Density-matrix bounds for HSiN as N–Si–H bends, (8e, 8o)

The model geometry is linear, with these bond lengths in Å: Si–N 1.56; Si–H 1.49. From there the angle N–Si–H is set to θ = 90°, 105°, 120°, 135°, 150°, 165° and 180°. At each point H is the Coulomb Hamiltonian of 8 electrons in the 8 natural orbitals of a ¹A′ CASSCF/cc-pVDZ solution, with 7 inner orbitals (6 a′, 1 a″) kept full. This finite model is defined by its integrals in double precision, and its lower bounds say nothing about the continuum.

Orbitals at 165° (Cs labels; main atomic weights):
1 (a′): σ(Si–H); H 1s 41%, Si 3s 38%
2 (a′): σ(Si–N); N 2p 65%, Si 3p 18%
3 (a″): π(Si–N); N 2p 59%, Si 3p 40%
4 (a′): in-plane π(Si–N); N 2p 56%, Si 3p 37%
5 (a′): in-plane π*(Si–N); N 2p 41%, Si 3p 39%
6 (a″): π*(Si–N); Si 3p 58%, N 2p 40%
7 (a′): σ*(Si–N, Si–H); Si 3s 33%, N 2p 25%, Si 3p 19%
8 (a′): σ*(Si–N, Si–H); Si 3p 44%, H 1s 25%, non-valence 19%

E(θ) is H's lowest singlet eigenvalue, in millihartree (mEh) from −343.793 hartree. The correlation energy will mean its depth below the restricted Hartree–Fock solution of H that is reached from Φ, the closed-shell determinant of these orbitals with most weight in that state. How do the lower bounds hold up along this path, and do MP2 or coupled cluster fall below them?

Energy bounds are rounded outwards (lower ones down, upper ones up), and MP2, CCSD and CCSD(T) energies towards E. The bounds' gaps, and the percentages that follow, come from the printed numbers.

⟨H⟩ is linear in the one- and two-electron density matrices (the moments), so its minimum under conditions that every state obeys is a lower bound, here certified in interval arithmetic. The minimizing moments are called the optimum. With annihilators a, occupations n = a†a and their total N, ⟨B†B⟩ ≥ 0 for any linear combination B of monomials aa (D), a†a† (Q) or a†a (G). For aaa (T1) or a†aa (T2), the three-electron terms cancel in ⟨B†B + BB†⟩ ≥ 0. The moments are spin-invariant, and obey the sum rules ⟨X(N − 8)⟩ = ⟨XS_z⟩ = 0 for X = 1 or a†a.

Full CI gives the trial state Ψ (¹A′), which is numerically exact, so the gaps below are the lower bounds' own slack.
θ | natural occupations | weight of Φ | correlation energy | E ≤
90° | 1.98 1.95 1.90 1.85 0.17 0.10 0.03 0.02 | 0.85 | 139 | −135.789
105° | 1.98 1.96 1.90 1.82 0.19 0.10 0.03 0.02 | 0.84 | 149 | −144.436
120° | 1.98 1.96 1.90 1.83 0.18 0.10 0.03 0.02 | 0.84 | 157 | −152.839
135° | 1.98 1.96 1.90 1.84 0.16 0.10 0.04 0.02 | 0.85 | 162 | −158.956
150° | 1.98 1.95 1.90 1.87 0.14 0.10 0.05 0.01 | 0.86 | 164 | −162.684
165° | 1.97 1.94 1.90 1.89 0.11 0.10 0.07 0.01 | 0.86 | 164 | −164.577
180° | 1.97 1.93 1.90 1.90 0.10 0.10 0.08 0.01 | 0.87 | 164 | −165.148

Lower bounds, with each gap as a share of the correlation energy:
θ | DQ | DQG | DQG+T1 | DQG+T1+T2
90° | −941 (579%) | −159.7 (17%) | −145.74 (7.2%) | −137.433 (1.2%)
105° | −971 (555%) | −167.0 (15%) | −153.97 (6.4%) | −146.092 (1.1%)
120° | −1016 (550%) | −173.6 (13%) | −161.99 (5.8%) | −154.520 (1.1%)
135° | −1056 (554%) | −177.71 (12%) | −167.75 (5.4%) | −160.682 (1.1%)
150° | −1093 (567%) | −179.68 (10%) | −171.23 (5.2%) | −164.457 (1.1%)
165° | −1122 (584%) | −180.34 (9.6%) | −172.97 (5.1%) | −166.385 (1.1%)
180° | −1133 (590%) | −180.44 (9.3%) | −173.47 (5.1%) | −166.977 (1.1%)
mean seconds | 0.2 | 0.3 | 0.7 | 4.5

Next is the DQG optimum, uncertified. An eigenvalue is the least value of a condition's mean square over B with coefficients of norm 1 (– if above −10⁻⁵).
θ | DQG gap | largest difference from Ψ's occupations | T1 eigenvalue | T2 eigenvalue | gap closed by T1
90° | 23.911 | 0.034 | −0.020 | −0.025 | 58%
105° | 22.564 | 0.039 | −0.019 | −0.025 | 58%
120° | 20.761 | 0.039 | −0.018 | −0.025 | 56%
135° | 18.754 | 0.036 | −0.016 | −0.022 | 53%
150° | 16.996 | 0.031 | −0.015 | −0.018 | 50%
165° | 15.763 | 0.023 | −0.013 | −0.017 | 47%
180° | 15.292 | 0.016 | −0.012 | −0.016 | 46%

At 90°, where the DQG gap is largest in mEh, Ψ has the leading weights |22220000⟩ 0.853, |22202000⟩ 0.045, |22111100⟩ 0.028 (digits are occupations of that point's natural orbitals, in order). The DQG optimum violates T1, for example on orbitals 3 [π(Si–N)], 4 [in-plane π(Si–N)] and 6 [π*(Si–N)]. Take B₁ = a₆↑a₄↓a₃↑ and B₂ = a₆↓a₄↑a₃↑ (braces are anticommutators).
rounded mean of | Ψ | DQG
{B₁†, B₁} = n₃↑n₄↓n₆↑ + (1−n₃↑)(1−n₄↓)(1−n₆↑) = 1 − n₃↑ − n₄↓ − n₆↑ + n₃↑n₄↓ + n₃↑n₆↑ + n₄↓n₆↑ | 0.008 | 0.007
{B₂†, B₂} = n₃↑n₄↑n₆↓ + (1−n₃↑)(1−n₄↑)(1−n₆↓) | 0.010 | 0.002
{B₁†, B₂} = [n₃↑ + (1−n₃↑)]a†₄↓a†₆↑a₆↓a₄↑ = a†₄↓a†₆↑a₆↓a₄↑ | 0.005 | 0.010
In the last column the cross term's size exceeds the Cauchy–Schwarz limit √(0.007×0.002) = 0.004. For B = B₁ − B₂, ⟨B†B + BB†⟩ = 0.007 + 0.002 − 2×0.010 = −0.011, against 0.008 in Ψ. Alone, this 2×2 block gains next to nothing.

That optimum also violates T2, for example on orbitals 3 [π(Si–N)], 4 [in-plane π(Si–N)], 5 [in-plane π*(Si–N)] and 6 [π*(Si–N)]. Take B₁ = a†₃↓a₆↑a₄↑ and B₂ = a†₆↓a₆↑a₅↑.
rounded mean of | Ψ | DQG
{B₁†, B₁} = (1−n₃↓)n₄↑n₆↑ + n₃↓(1−n₄↑)(1−n₆↑) = n₃↓ − n₃↓n₄↑ − n₃↓n₆↑ + n₄↑n₆↑ | 0.075 | 0.081
{B₂†, B₂} = n₅↑n₆↑(1−n₆↓) + (1−n₅↑)(1−n₆↑)n₆↓ | 0.010 | 0.001
{B₁†, B₂} = [n₆↑ + (1−n₆↑)]a†₄↑a†₆↓a₅↑a₃↓ = a†₄↑a†₆↓a₅↑a₃↓ | 0.018 | 0.022
In the last column the cross term's size exceeds the Cauchy–Schwarz limit √(0.081×0.001) = 0.009. For B = B₁ − 3B₂, ⟨B†B + BB†⟩ = 0.081 + 9×0.001 − 6×0.022 = −0.042, against 0.057 in Ψ. Alone, this 2×2 block gains next to nothing.

At 165°, Ψ has the leading weights |22220000⟩ 0.864, |22202000⟩ 0.027, |22111100⟩ 0.023. The DQG optimum violates T2, for example on orbitals 1 [σ(Si–H)], 3 [π(Si–N)], 4 [in-plane π(Si–N)], 5 [in-plane π*(Si–N)] and 6 [π*(Si–N)]. Take B₁ = a†₆↓a₄↑a₁↑, B₂ = a†₃↓a₅↑a₁↑ and B₃ = a†₃↓a₅↑a₄↑.
rounded mean of | Ψ | DQG
{B₁†, B₁} = n₁↑n₄↑(1−n₆↓) + (1−n₁↑)(1−n₄↑)n₆↓ = n₆↓ + n₁↑n₄↑ − n₁↑n₆↓ − n₄↑n₆↓ | 0.8986 | 0.8979
{B₂†, B₂} = n₁↑(1−n₃↓)n₅↑ + (1−n₁↑)n₃↓(1−n₅↑) | 0.0211 | 0.0121
{B₃†, B₃} = (1−n₃↓)n₄↑n₅↑ + n₃↓(1−n₄↑)(1−n₅↑) | 0.0040 | 0.0022
{B₁†, B₂} = [n₁↑ + (1−n₁↑)]a†₃↓a†₄↑a₆↓a₅↑ = a†₃↓a†₄↑a₆↓a₅↑ | 0.0922 | 0.1053
{B₁†, B₃} = [n₄↑ + (1−n₄↑)]a†₁↑a†₃↓a₆↓a₅↑ = a†₁↑a†₃↓a₆↓a₅↑ | 0.0061 | 0.0064
{B₂†, B₃} = [(1−n₃↓)n₅↑ − n₃↓(1−n₅↑)]a†₁↑a₄↑ = −(n₃↓ − n₅↑)a†₁↑a₄↑ | 0.0028 | 0.0048
For B = B₁ − 7B₂ + 5B₃, the last column gives ⟨B†B + BB†⟩ = 0.8979 + 49×0.0121 + 25×0.0022 − 14×0.1053 + 10×0.0064 − 70×0.0048 = −0.2004, against 0.6067 in Ψ. Alone, this 3×3 block gives E ≥ −180.31, closing 0.2% of the gap.

That optimum also violates T1, for example on orbitals 1 [σ(Si–H)], 4 [in-plane π(Si–N)], 5 [in-plane π*(Si–N)] and 6 [π*(Si–N)]. Take B₁ = a₆↑a₅↑a₄↓ and B₂ = a₆↑a₅↑a₁↓.
rounded mean of | Ψ | DQG
{B₁†, B₁} = n₄↓n₅↑n₆↑ + (1−n₄↓)(1−n₅↑)(1−n₆↑) = 1 − n₄↓ − n₅↑ − n₆↑ + n₄↓n₅↑ + n₄↓n₆↑ + n₅↑n₆↑ | 0.0113 | 0.0087
{B₂†, B₂} = n₁↓n₅↑n₆↑ + (1−n₁↓)(1−n₅↑)(1−n₆↑) | 0.0149 | 0.0018
{B₁†, B₂} = [n₅↑n₆↑ − (1−n₅↑)(1−n₆↑)]a†₄↓a₁↓ = −(1 − n₅↑ − n₆↑)a†₄↓a₁↓ | 0.0037 | 0.0070
In the last column the cross term's size exceeds the Cauchy–Schwarz limit √(0.0087×0.0018) = 0.0040. For B = B₁ − B₂, ⟨B†B + BB†⟩ = 0.0087 + 0.0018 − 2×0.0070 = −0.0035, against 0.0188 in Ψ. Alone, this 2×2 block gives E ≥ −180.32, closing 0.1% of the gap.

At 180°, Ψ has the leading weights |22220000⟩ 0.867, |22111100⟩ 0.022, |22200200⟩ 0.021. The DQG optimum violates T1, for example on orbitals 1 [σ(Si–H)], 2 [σ(Si–N)] and 7, 8 [σ*(Si–N, Si–H)]. Take B₁ = a₈↑a₇↑a₁↑ and B₂ = a₈↑a₇↑a₂↑.
rounded mean of | Ψ | DQG
{B₁†, B₁} = n₁↑n₇↑n₈↑ + (1−n₁↑)(1−n₇↑)(1−n₈↑) = 1 − n₁↑ − n₇↑ − n₈↑ + n₁↑n₇↑ + n₁↑n₈↑ + n₇↑n₈↑ | 0.0021 | 0.0007
{B₂†, B₂} = n₂↑n₇↑n₈↑ + (1−n₂↑)(1−n₇↑)(1−n₈↑) | 0.0036 | −0.0003
{B₁†, B₂} = [n₇↑n₈↑ − (1−n₇↑)(1−n₈↑)]a†₁↑a₂↑ = −(1 − n₇↑ − n₈↑)a†₁↑a₂↑ | 0.0025 | 0.0036
The last column's −0.0003 for B₂ is already impossible, and the cross term makes it worse. For B = B₁ − B₂, ⟨B†B + BB†⟩ = 0.0007 − 0.0003 − 2×0.0036 = −0.0068, against 0.0007 in Ψ. Alone, this 2×2 block, the better of two tried, gives E ≥ −179.53, closing 6.0% of the gap.

MP2, CCSD (iterated from the CISD amplitudes) and CCSD(T) are floating-point values for the same H, on the restricted Hartree–Fock solution that Φ relaxes to. A ? means that the printed bounds do not decide. Unmarked values lie above E.
θ | HOMO–LUMO gap (hartree) | MP2 | CCSD | CCSD(T)
90° | 0.45 | −98.7 | −129.1 | −135.13
105° | 0.43 | −109.9 | −137.9 | −143.89
120° | 0.43 | −128.6 | −147.2 | −151.51
135° | 0.45 | −146.8 | −154.1 | −156.6
150° | 0.47 | −158.8 | −158.1 | −159.7
165° | 0.51 | −164.28 | −160.0 | −161.4
180° | 0.55 | −165.69 ? | −160.5 | −161.9
None of the values shown falls below a lower bound.

One point's lower bound and another's upper bound enclose E(90°) − E(180°), which the trial energies put at 29.359.
conditions | at least | at most | width over that
DQG | −159.7 − (−165.148) = 5.448 | −135.789 − (−180.44) = 44.651 | 134%
DQG+T1 | −145.74 − (−165.148) = 19.408 | −135.789 − (−173.47) = 37.681 | 62%
DQG+T1+T2 | −137.433 − (−165.148) = 27.715 | −135.789 − (−166.977) = 31.188 | 12%
Even the last rung cannot show that 180° is lower than 165°.